Bounds on ground-state correlations in the spinless t–V model on a two-dimensional net with 8-rings and three sites per cell at n = 1/2

Spinless fermions move on an infinite two-dimensional lattice with sites A, B and C in each cell. Each cell's bonds, with the far end's cell offset in brackets, are of three types:
  α: A–B, C–A(0,1)
  β: B–C
  γ: A–A(1,1)
Coordination numbers are 4 for A, and 2 for B and C.

  H = Σ_bonds [−t T_ij + V q_i q_j],

with T_ij = c†_i c_j + h.c. and q_i = n_i − ½. Here t = 1 and V = 6. There are n = 1/2 fermions per site, or 3/2 per cell, and e is the ground-state energy per site. What can be proved about ⟨q(B00) q(C00)⟩ and ⟨T(A00,B00)⟩ and about other local means, in any ground state averaged over the translations and point symmetries of H? Sites are named by position, so B10 is site B of cell (1,0).

Bounds and proved ranges are rounded outwards (lower ends down, upper ends up), and a tiny safety margin can shift even round values. Percentages and ratios come from the printed numbers.

Averaging also over the particle–hole symmetry changes none of the means bounded here. The state's expectation values (moments) have the given density, and obey four more kinds of constraint. Minimizing and maximizing a mean over all symmetric moments that do so is a semidefinite program, whose dual certifies the range.

Positivity: ⟨O†O⟩ ≥ 0 for every O on one bond, and for all linear combinations of the following. Operators are taken from windows: those of radius 0 to 4, counted in bonds, around the site A00 hold 1, 5, 13, 25 and 41 sites. The largest supplies c_i. That of radius 3 supplies n_i; c†_i c_j; c_i c_j; q_i c_j. Here a pair i, j is a bond. Adjoints are included. Positivity is also imposed for all O on the sites A00 B00 C00 A11 B11 C11. These involve 490 moments and give e ≥ −2.1471.

Energy: a ground state lies below every trial state. Uncorrelated sites, filled at random, have energy 0. A Hartree–Fock state in a doubled cell (densities that differ by up to 0.96 on equivalent sites) gives e ≤ −2.1262. Separate strips holding 15/16 of the bonds, in matrix-product states of bond dimension 50, give e ≤ −2.0081. So the moments' energy is held below −2.1262.

Stationarity: ⟨[H, O]⟩ = 0 for every number-conserving O. A search among O of low degree gave 13 independent equations with no new moments, raising the bound to −2.1447.

Stability: the state is a ground state of H − μN for some chemical potential μ, so ⟨O†[H − μN, O]⟩ ≥ 0. This is imposed for linear combinations of one-site operators from the window of radius 3. Particle–hole symmetry allows μ = 0, so they may add or remove particles. For Hermitian O it is the sum rule ⟨[O, [H, O]]⟩ ≥ 0:
  O = q(B00) gives ⟨T(A00,B00)⟩ + ⟨T(B00,C00)⟩ ≥ 0.

The table has the proved ranges as constraints are added, and then as some are weakened again.
constraints | ⟨q(B00) q(C00)⟩ | ⟨T(A00,B00)⟩ | seconds
single bonds and energy | −0.2500 to 0.2027 | −0.811 to 1.000 | <0.1
positivity and energy | −0.2486 to −0.2270 | 0.081 to 0.295 | 1
+ stationarity | −0.2464 to −0.2291 | 0.097 to 0.265 | 1
+ stability | −0.2464 to −0.2291 | 0.097 to 0.265 | 2
no energy ceiling | −0.2500 to 0.1661 | −0.001 to 0.699 | 1
no energy ceiling and no stability | −0.2500 to 0.2500 | −0.696 to 0.700 | 1
For ⟨q(B00) q(C00)⟩, stationarity narrows the range by 20%. With no ceiling it is 24 times as wide, and there stability cuts 17% of the range. For ⟨T(A00,B00)⟩, stationarity narrows the range by 21%. With no ceiling it is 4.2 times as wide, and there stability cuts 50% of the range.

With all constraints, the proved ranges are these, beside uncertified values.
mean | bonds apart | proved range | best trial state
⟨T(A00,B00)⟩ | 1 | 0.097 to 0.265 | 0.159
⟨T(B00,C00)⟩ | 1 | 0.244 to 0.476 | 0.311
⟨T(A00,A11)⟩ | 1 | 0.018 to 0.245 | 0.109
⟨q(B00) q(C00)⟩ | 1 | −0.2464 to −0.2291 | −0.2434
⟨q(A00) q(A11)⟩ | 1 | −0.244 to −0.206 | −0.234
⟨q(A00) q(B00)⟩ | 1 | −0.237 to −0.210 | −0.231
⟨q(A00) q(C00)⟩ | 2 | 0.197 to 0.231 | 0.225
⟨q(C00) q(B01)⟩ | 2 | 0.170 to 0.231 | 0.219
⟨q(A00) q(A22)⟩ | 2 | 0.177 to 0.242 | 0.231
⟨q(A00) q(C10)⟩ | 2 | 0.187 to 0.232 | 0.225

The energy itself is known to 0.87% of the 2.1262 gained over the uncorrelated sites: −2.1447 ≤ e ≤ −2.1262.